Bounds on the magnetization of the Hubbard model on the kagome strip at n = 7/5

Spin-½ electrons move on an infinite one-dimensional lattice with sites A, B, C, D and E in each cell. Each cell's bonds, with the far end's cell offset in brackets, are of three types:
  α (spokes): A–B, A–C, A–D, A–E, with t = 1
  β (edges): B–D, C–E, with t = 0.5
  γ (edges): D–B(1), E–C(1), with t = 0.5
Coordination numbers are 4 for A, and 3 for B, C, D and E.

  H = −Σ_bonds t T_ij + Σ_sites U d_i,

with T_ij = Σ_σ (c†_iσ c_jσ + h.c.), n_i = n_i↑ + n_i↓ and d_i = n_i↑ n_i↓. Here U = 2. There are n = 7/5 electrons per site, or 7 per cell. Let m be twice the total Sᶻ per site, and e(m) the lowest energy per site at that m. How large can m be in a ground state, with and without a field term −b m?

Bounds are rounded outwards (lower ones down, upper ones up), the lines' intercepts down and trial values Φ up. Percentages come from the printed numbers, and the percentage of saturation is rounded up.

Lower bounds come from Anderson's argument. In a symmetry-averaged state equivalent terms have equal means, so one cell of H − μ Σ n_i − 2bSᶻ has the same mean as any cluster operator h with the same total coefficient for each type of term. That mean is at least the lowest level of h over all particle numbers. The equivalent sites are B ~ C ~ D ~ E. The coefficients are optimized on the sites A0 B0 D0 B1, and then on A0 B0 C0 D0 E0 B1 C1, there with T_ij and S_i·S_j allowed on further pairs (S_i the spin at i), in 3 s a point. Sites are named by position, so B1 is site B of cell 1. Upper bounds are from matrix-product states of bond dimension up to 56. The gap between the two is given relative to the energy 0.760 that the lowest trial state gains over uncorrelated sites, filled at random so as to minimize just the on-site terms. These have energy 0.800.

At m = 1/15, with sites numbered from 1 as listed, the coefficients on four sites, at μ = 2.71 and b = 0.03, round to
  h = −1.77 T_12 − 2.23 T_13 − T_23 − T_34 + 2 d_1 + 1.95 d_2 + 4.92 d_3 + 1.13 d_4 − 2.71 n_1 − 2.84 n_2 − 6.57 n_3 − 1.43 n_4 − 0.06 Sᶻ_1 − 0.03 Sᶻ_2 − 0.3 Sᶻ_3 + 0.09 Sᶻ_4.
With 0, 1, 2, … electrons the lowest levels are about 0.00, −8.34, −14.73, −17.22, −19.10, −19.543, −19.536, −18.72, −17.10. The proved minimum gives e ≥ [−19.5434 + 2.71 × 7 + 0.03 × 1/3]/5 ≥ −0.113. A separate certificate, not shown, has less rounded coefficients, and its own minimum over all particle numbers gives −0.112.

At m = 7/15, the coefficients on four sites, at μ = 2.54 and b = 0.55, round to
  h = −1.56 T_12 − 2.44 T_13 − T_23 − T_34 + 2 d_1 + 1.69 d_2 + 5.12 d_3 + 1.19 d_4 − 2.54 n_1 − 2.48 n_2 − 6.43 n_3 − 1.25 n_4 − 1.1 Sᶻ_1 − 0.87 Sᶻ_2 − 2.49 Sᶻ_3 − 1.04 Sᶻ_4.
The levels are about 0.00, −9.22, −14.54, −17.26, −18.76, −19.056, −19.048, −18.09, −15.40. The proved minimum gives e ≥ [−19.0557 + 2.54 × 7 + 0.55 × 7/3]/5 ≥ 0.001. A separate certificate with less rounded coefficients gives 0.002.

The table's other lower bounds, including all those on 7 sites, come from separate certificates that are not shown. Unless stated otherwise, what follows uses the better lower bound in each row. Full polarization is m = 3/5. Each certificate holds at every m, as a line of slope b below e(m).
m | lower bound, 4 sites | lower bound, 7 sites | upper bound | gap | the better bound's line
0 | −0.113 | −0.016 | 0.040 | 7.4% | −0.016
1/15 | −0.112 | −0.016 | 0.043 | 7.8% | −0.017 + 0.003m
1/5 | −0.092 | −0.014 | 0.047 | 8.0% | −0.023 + 0.041m
1/3 | −0.057 | 0.024 | 0.086 | 8.2% | −0.166 + 0.569m
2/5 | −0.034 | 0.063 | 0.113 | 6.6% | −0.174 + 0.591m
7/15 | 0.002 | 0.103 | 0.149 | 6.1% | −0.18 + 0.606m
3/5 | 0.077 | 0.185 | 0.213 | 3.7% | –
At full polarization any large enough b will do, so no line is listed.

Without a field, no line may lie above a trial energy at the ground state's m. Here the state with m = 0 reaches 0.040, so m ≤ (0.040 + 0.166)/0.569 ≤ 0.37. That is 62% of saturation at most. By convexity and spin reversal e(0) is the minimum, so full polarization costs at least 0.185 − 0.040 = 0.145 and at most 0.213 + 0.016 = 0.229 per site. To beat the state with m = 1/3, saturation needs b ≥ (0.185 − 0.086)/(4/15) ≥ 0.371.

In a field, m minimizes e − bm. A line a + sm and a trial value Φ of e − bm then require a + (s − b)m ≤ Φ.
  At b = 0.1 the state with m = 1/5 reaches 0.027, so m ≤ (0.027 + 0.180)/(0.606 − 0.1) ≤ 0.41.
  At b = 0.2 the state with m = 1/5 reaches 0.007, so m ≤ (0.007 + 0.180)/(0.606 − 0.2) ≤ 0.47.
  At b = 0.4 the state with m = 1/3 reaches −0.047, so m ≥ (−0.047 + 0.016)/(0 − 0.4) ≥ 0.07.
  At b = 0.5 the state with m = 2/5 reaches −0.087, so m ≥ (−0.087 + 0.016)/(0 − 0.5) ≥ 0.14.

Convexity also brackets the field that holds a given m between chords (lower limits under 0.01 are left out):
  m = 1/15: b ≤ (0.086 + 0.016)/(4/15) ≤ 0.39
  m = 1/5: b ≤ (0.213 + 0.014)/0.4 ≤ 0.57
  m = 1/3: b ≤ (0.213 − 0.024)/(4/15) ≤ 0.71
  m = 2/5: b ≥ (0.063 − 0.047)/0.2 ≥ 0.08 and b ≤ (0.213 − 0.063)/0.2 ≤ 0.75
  m = 7/15: b ≥ (0.103 − 0.047)/(4/15) ≥ 0.21 and b ≤ (0.213 − 0.103)/(2/15) ≤ 0.83